A ground-state bootstrap for a spin-½ chain with XIZ and XX terms

Each site n ∈ ℤ has a spin ½, with Pauli matrices Xₙ, Yₙ, Zₙ, and

H = Σₙ [−XₙZₙ₊₂ + XₙXₙ₊₁].

Without a trial state, bound ⟨ZₙXₙ₊₁⟩ and the energy per site, e, in every translation-invariant ground state.

Bounds are rounded outwards (lower ones down, upper ones up). Widths and percentages come from the printed bounds.

A ground state is stationary and no local operator A can lower its energy, so ⟨[H, A]⟩ = 0 and ⟨A†[H, A]⟩ ≥ 0. Here

[H, Xₙ] = 2i(−Xₙ₋₂Yₙ),
[H, Yₙ] = 2i(Xₙ₋₁Zₙ + ZₙXₙ₊₁ + Xₙ₋₂Xₙ − ZₙZₙ₊₂),
[H, Zₙ] = 2i(−Xₙ₋₁Yₙ − YₙXₙ₊₁ + YₙZₙ₊₂).

A semidefinite program over locally translation-invariant density matrices on four spins gives only ⟨ZₙXₙ₊₁⟩ ≥ −0.708. Each line adds one equation, or the real part of one inequality, rescaled and with its strings translated to the origin. It was picked for its gain and brevity, from up to 12 violated ones tried at that step. Its value at the previous optimum and the program's new bound follow.
- A = 2Z₁ + iY₁X₂ − iZ₁Y₂: ⟨5X₁X₂ − X₁Z₂ − Z₁X₂ − Z₁Z₂ + X₁X₃ − 4X₁Z₃ + Z₁Z₃⟩ ≤ −2 (was 0.71), and now ⟨ZₙXₙ₊₁⟩ ≥ −0.635.
- A = Y₁: ⟨X₁Z₂ + Z₁X₂ + X₁X₃ − Z₁Z₃⟩ = 0 (was −0.14), and now ⟨ZₙXₙ₊₁⟩ ≥ −0.630.
- A = 2X₂ − 2Z₂ − iX₁Y₂: ⟨6X₁X₂ + 4X₁Z₂ + 4Z₁X₂ − 11X₁Z₃ − 4Z₁Z₃ − 4X₁Z₄⟩ ≤ −4 (was 0.62), and now ⟨ZₙXₙ₊₁⟩ ≥ −0.595.
- A = 2Z₂ + iX₁Y₂ + iY₁Z₂: ⟨6X₁X₂ + X₁Z₂ − Z₁X₂ + 3X₁X₃ − 5X₁Z₃ − Z₁X₃ − Z₁Z₃ + X₁X₄ − 2X₁Z₄ + Z₁Z₄⟩ ≤ −2 (was −1.75), and now ⟨ZₙXₙ₊₁⟩ ≥ −0.590.

Starting afresh from ⟨ZₙXₙ₊₁⟩ ≤ 0.708:
- A = X₁ − 2Z₁ − iY₁X₂: ⟨5X₁X₂ − X₁Z₂ + Z₁X₂ + X₁X₃ − 4X₁Z₃ − Z₁Z₃ − X₁X₄⟩ ≤ −2 (was 0.71), and now ⟨ZₙXₙ₊₁⟩ ≤ 0.660.
- A = X₁ + 2Z₁ + 2iY₁X₂: ⟨16X₁X₂ − 10X₁Z₂ − 2Z₁X₂ + 10X₁X₃ − 17X₁Z₃ + 2Z₁Z₃ + 4X₁X₄⟩ ≤ −8 (was −6.76), and now ⟨ZₙXₙ₊₁⟩ ≤ 0.655.
- A = Z₁Y₂X₃: ⟨Z₁Z₂ − X₁Y₂Y₃X₄ + X₁Z₂X₃X₄ − Z₁Z₂X₃Z₄⟩ = 0 (was 0.32), and now ⟨ZₙXₙ₊₁⟩ ≤ 0.652.
- A = Y₁: ⟨X₁Z₂ + Z₁X₂ + X₁X₃ − Z₁Z₃⟩ = 0 (was 0.28), and now ⟨ZₙXₙ₊₁⟩ ≤ 0.642.

Starting afresh from e ≤ 1.307:
- A = Z₂ + iX₁Y₂: ⟨2X₁X₂ + X₁X₃ − 2X₁Z₃ − X₁Z₄⟩ ≤ −1 (was 3.57), and now e ≤ 0.188.
- A = X₁ + iY₁Z₂ − iZ₁Y₂: ⟨4X₁X₂ + 2X₁Z₂ − 4X₁X₃ − 7X₁Z₃ + 4X₁Z₄⟩ ≤ 0 (was 5.63), and now e ≤ −0.180.
- A = 2Z₁ + iY₁X₂: ⟨10X₁X₂ − 4X₁Z₂ + 4X₁X₃ − 7X₁Z₃⟩ ≤ −4 (was −0.04), and now e ≤ −0.239.

The state may be averaged over complex conjugation and over the Pauli strings that commute with H, which settles many equations. With the remaining ones that fit the window (for single strings A within it), and the inequalities of all A on k adjacent spins, the bounds are as follows. Widths are those of e, relative to the estimate |e| ≈ 1.22818 from the trial state below.

spins | k | equations | ⟨ZₙXₙ₊₁⟩ | e | width / |e| | time
3 | 1 | 1 | −0.648 to 0.680 | −1.307 to 0.001 | 106% | 0.06 s
4 | 2 | 2 | −0.539 to 0.605 | −1.307 to −0.364 | 77% | 0.08 s
5 | 3 | 16 | −0.359 to 0.486 | −1.231 to −0.824 | 33% | 0.4 s
6 | 3 | 57 | −0.357 to 0.460 | −1.2287 to −0.841 | 32% | 6 s

A matrix-product state of bond dimension 32 has ⟨ZₙXₙ₊₁⟩ = −0.3511 and proves e ≤ −1.22818. On six spins:

conditions | ⟨ZₙXₙ₊₁⟩
equations only | −0.617 to 0.539
equations, k = 1 | −0.577 to 0.528
equations, k = 2 | −0.406 to 0.499
equations, k = 3 | −0.357 to 0.460
e ≤ −1.22818 only | −0.371 to −0.331
equations, k = 3, e ≤ −1.22818 | −0.3518 to −0.3480

The interval from commutators, of width 0.817, is 20 times wider than the one from the trial energy, of width 0.040. On six spins positivity alone gives e ≥ −1.2294, and commutators raise that to −1.2287, closing about 57% of its gap to −1.22818. Without a trial state, the best bounds are −0.357 ≤ ⟨ZₙXₙ₊₁⟩ ≤ 0.460 and −1.2287 ≤ e ≤ −0.841. They come from the first table's row for six spins. The programs' certificates are not printed.